Where Temple's bound loses for ¹A₁, ³A₁ and ³B₂ in LiH₂³⁺ (isosceles triangle with apex angle 45°, R = 1.25 bohr)

Two electrons move in the continuum around fixed nuclei: H(1) and H(2) are each a distance R from Li, at an angle of 45°, where R = 1.25. In atomic units Ĥ = h₁ + h₂ + 1/r₁₂, with h = −∇²/2 − 1/r_H(1) − 3/r_Li − 1/r_H(2). Energies omit the nuclear repulsion, 1/0.957 + 2·3/1.25 ≈ 5.845. The point group is C2v, with H(1) at (0, 0.48, −0.69), Li at (0, 0, 0.46) and H(2) at (0, −0.48, −0.69). In each of the sectors ¹A₁ (totally symmetric), ³A₁ and ³B₂ (transforming like y), the levels are E₀ ≤ E₁ ≤ …, with each multiplet counted once. How is a trial function's residual spread over kinetic energy, and what does weighting it gain?

Bounds are rounded outwards (lower ones and ρ down, upper ones up), and gaps and percentages come from the printed numbers. Gaps, w and w·m are rounded up, and shares of ‖r‖² down.

Certified lower bounds on the levels of h include −6.147 (1a₁), −3.395 (2a₁), −2.568 (1b₂), −2.048 (3a₁), −1.516 (4a₁), −1.498 (2b₂) and −1.211 (3b₂). Their sums bound the levels of Ĥ, as the repulsion is positive. Bazley's projection, 1/r₁₂ ≥ (Q r₁₂ Q)⁻¹ with Q spanned by the pairs of 39 orbitals, restores part of it:

sector | some low configurations without repulsion | Bazley's E₀ ≥ | Bazley's E₁ ≥
¹A₁ | (1a₁)² −12.294, 1a₁ 2a₁ −9.542, 1a₁ 3a₁ −8.195 | −10.735 | −8.598
³A₁ | 1a₁ 2a₁ −9.542, 1a₁ 3a₁ −8.195, 1a₁ 4a₁ −7.663 | −8.786 | −7.580
³B₂ | 1a₁ 1b₂ −8.715, 1a₁ 2b₂ −7.645, 1a₁ 3b₂ −7.358 | −7.985 | −7.120

For a normalized ψ of K symmetrized correlated Gaussians, λ = ⟨Ĥ⟩ is an upper bound and r = (Ĥ − λ)ψ is the residual. If λ < ρ ≤ E₁, then (Ĥ − E₀)(Ĥ − ρ) ≥ 0, which gives Temple's E₀ ≥ λ − ‖r‖²/(ρ − λ). Even with half its kinetic energy, h is certified to stay above −11.1. So with T the electrons' kinetic energy and any s > 0, Ĥ + c ≥ (T + s)/2 for c = 22.2 + s/2. Dividing the product by Ĥ + c discounts the residual's short wavelengths, and gives the weighted bound E₀ ≥ λ − μ(ρ + c)/(ρ − λ) for a certified μ ≥ 2⟨r|(T + s)⁻¹|r⟩. Both norms are rounded up far enough to cover the rounding of λ.

Both norms come from m(t) = ⟨r|exp(−tT)|r⟩, in which kinetic energies above about 1/t are damped: ‖r‖² = m(0), and μ must be at least 2∫exp(−st)m(t)dt over t > 0. That integrand is convex, so trapezoids overestimate it, and any μ ≥ Σ w·m will do. The weight w is exp(−st) times the lengths of the intervals beside t, with 2/s for the unbounded one. Each sector's first table has m for several bases, and that sum for the largest, all rounded up. Its second compares some smaller bases' gaps with their error, estimated by the height δ of their λ above the best one.

¹A₁ has ρ = −8.598, s = 5 and c = 24.7:

t | m, K = 16 | m, K = 64 | m, K = 256 | w | w·m
0 | 7.56 | 1.16 | 0.272 | 2.00×10⁻⁷ | 5.44×10⁻⁸
2×10⁻⁷ | not computed | not computed | 0.0297 | 1.00×10⁻⁶ | 2.97×10⁻⁸
1×10⁻⁶ | not computed | not computed | 0.00439 | 4.80×10⁻⁶ | 2.11×10⁻⁸
5×10⁻⁶ | not computed | 0.131 | 0.00105 | 1.90×10⁻⁵ | 2.00×10⁻⁸
2×10⁻⁵ | not computed | 0.0561 | 0.000460 | 9.50×10⁻⁵ | 4.37×10⁻⁸
0.0001 | 1.54 | 0.0174 | 0.000175 | 0.000480 | 8.40×10⁻⁸
0.0005 | 0.483 | 0.00451 | 6.32×10⁻⁵ | 0.00190 | 1.21×10⁻⁷
0.002 | 0.175 | 0.00143 | 2.37×10⁻⁵ | 0.00941 | 2.24×10⁻⁷
0.01 | 0.0368 | 0.000344 | 5.65×10⁻⁶ | 0.0457 | 2.59×10⁻⁷
0.05 | 0.00673 | 6.47×10⁻⁵ | 8.09×10⁻⁷ | 0.148 | 1.20×10⁻⁷
0.2 | 0.00113 | 7.79×10⁻⁶ | 8.48×10⁻⁸ | 0.203 | 1.73×10⁻⁸

The sum is at most 9.95×10⁻⁷. With μ = 9.95×10⁻⁷ and λ = −10.61212814 the gap is 9.95×10⁻⁷·16.102/2.01412814 ≤ 0.00000796, against Temple's 0.272/2.01412814 ≤ 0.136. So E₀ ∈ [−10.61213610, −10.61212814].

K | λ | δ | ‖r‖² | μ | Temple gap/δ | weighted gap/δ
4 | −10.523 | 0.0891 | 25.3 | 0.175 | 148 | 16
8 | −10.593 | 0.0191 | 13.2 | 0.0378 | 346 | 16
16 | −10.6093 | 0.00283 | 7.56 | 0.00699 | 1328 | 20
32 | −10.61178 | 0.000348 | 3.16 | 0.000841 | 4509 | 19
64 | −10.612102 | 2.61×10⁻⁵ | 1.16 | 7.08×10⁻⁵ | 22067 | 22

³A₁ has ρ = −7.58, s = 5 and c = 24.7:

t | m, K = 16 | m, K = 64 | m, K = 256 | w | w·m
0 | 6.70 | 1.07 | 0.255 | 1.00×10⁻⁶ | 2.55×10⁻⁷
1×10⁻⁶ | not computed | not computed | 0.00889 | 5.00×10⁻⁶ | 4.45×10⁻⁸
5×10⁻⁶ | not computed | not computed | 0.00221 | 1.90×10⁻⁵ | 4.20×10⁻⁸
2×10⁻⁵ | not computed | 0.0765 | 0.000900 | 9.50×10⁻⁵ | 8.55×10⁻⁸
0.0001 | 1.95 | 0.0245 | 0.000330 | 0.000480 | 1.59×10⁻⁷
0.0005 | 0.680 | 0.00797 | 0.000122 | 0.00190 | 2.32×10⁻⁷
0.002 | 0.275 | 0.00294 | 5.03×10⁻⁵ | 0.00941 | 4.74×10⁻⁷
0.01 | 0.0706 | 0.000824 | 1.52×10⁻⁵ | 0.0457 | 6.95×10⁻⁷
0.05 | 0.0135 | 0.000186 | 2.69×10⁻⁶ | 0.148 | 3.99×10⁻⁷
0.2 | 0.00195 | 2.09×10⁻⁵ | 3.16×10⁻⁷ | 0.203 | 6.42×10⁻⁸

The sum is at most 2.46×10⁻⁶. With μ = 2.46×10⁻⁶ and λ = −8.7720711 the gap is 2.46×10⁻⁶·17.12/1.1920711 ≤ 0.0000354, against Temple's 0.255/1.1920711 ≤ 0.214. So E₀ ∈ [−8.7721065, −8.7720711].

K | λ | δ | ‖r‖² | μ | Temple gap/δ | weighted gap/δ
1 | −7.970 | 0.802 | 27.5 | 1.18 | 88 | 65
2 | −8.522 | 0.250 | 26.2 | 0.404 | 111 | 29
4 | −8.671 | 0.101 | 18.4 | 0.134 | 167 | 21
8 | −8.742 | 0.0301 | 12.9 | 0.0573 | 369 | 28

³B₂ has ρ = −7.12, s = 5 and c = 24.7:

t | m, K = 16 | m, K = 64 | m, K = 256 | w | w·m
0 | 5.46 | 0.981 | 0.274 | 5.00×10⁻⁶ | 1.37×10⁻⁶
5×10⁻⁶ | not computed | not computed | 0.00840 | 2.00×10⁻⁵ | 1.68×10⁻⁷
2×10⁻⁵ | not computed | 0.0971 | 0.00299 | 9.50×10⁻⁵ | 2.85×10⁻⁷
0.0001 | 1.37 | 0.0379 | 0.000948 | 0.000480 | 4.56×10⁻⁷
0.0005 | 0.400 | 0.0121 | 0.000376 | 0.00190 | 7.15×10⁻⁷
0.002 | 0.189 | 0.00476 | 0.000184 | 0.00941 | 1.74×10⁻⁶
0.01 | 0.0714 | 0.00135 | 6.35×10⁻⁵ | 0.0457 | 2.91×10⁻⁶
0.05 | 0.0152 | 0.000306 | 1.28×10⁻⁵ | 0.148 | 1.90×10⁻⁶
0.2 | 0.00233 | 4.12×10⁻⁵ | 1.63×10⁻⁶ | 0.203 | 3.31×10⁻⁷

The sum is at most 9.88×10⁻⁶. With μ = 9.88×10⁻⁶ and λ = −7.972221 the gap is 9.88×10⁻⁶·17.58/0.852221 ≤ 0.000204, against Temple's 0.274/0.852221 ≤ 0.322. So E₀ ∈ [−7.972425, −7.972221].

K | λ | δ | ‖r‖² | μ | Temple gap/δ | weighted gap/δ
1 | −7.206 | 0.766 | 21.8 | 1.04 | 331 | 278
2 | −7.739 | 0.233 | 22.4 | 0.351 | 155 | 43
4 | −7.890 | 0.0822 | 15.9 | 0.120 | 251 | 33
8 | −7.946 | 0.0262 | 10.9 | 0.0483 | 504 | 39

At most 2.72 m(t) of ‖r‖² can lie at kinetic energies T < 1/t, so the rest lies higher. That share is shown for the largest basis, using a lower bound on its ‖r‖². The table also gives the factors by which the error and the two norms fall as K grows, and the enclosure's width relative to the ionization energy (the ion's ground energy, from a separate trial function, less this level's upper bound: −6.145 + 10.612 = 4.467 for ¹A₁, −6.145 + 8.772 = 2.627 for ³A₁, −6.145 + 7.972 = 1.827 for ³B₂).

sector | share of ‖r‖² | K | δ falls by | μ by | ‖r‖² by | width | seconds for the largest basis
¹A₁ | 1 − 2.72·0.0297/0.271 ≥ 70% at T > 5000000 | 16 → 64 | 108 | 99 | 6.5 | 0.00018% | 45
³A₁ | 1 − 2.72·0.00889/0.254 ≥ 90% at T > 1000000 | 2 → 8 | 8.3 | 7.1 | 2.0 | 0.0013% | 43
³B₂ | 1 − 2.72·0.00840/0.272 ≥ 91% at T > 200000 | 2 → 8 | 8.9 | 7.3 | 2.1 | 0.011% | 38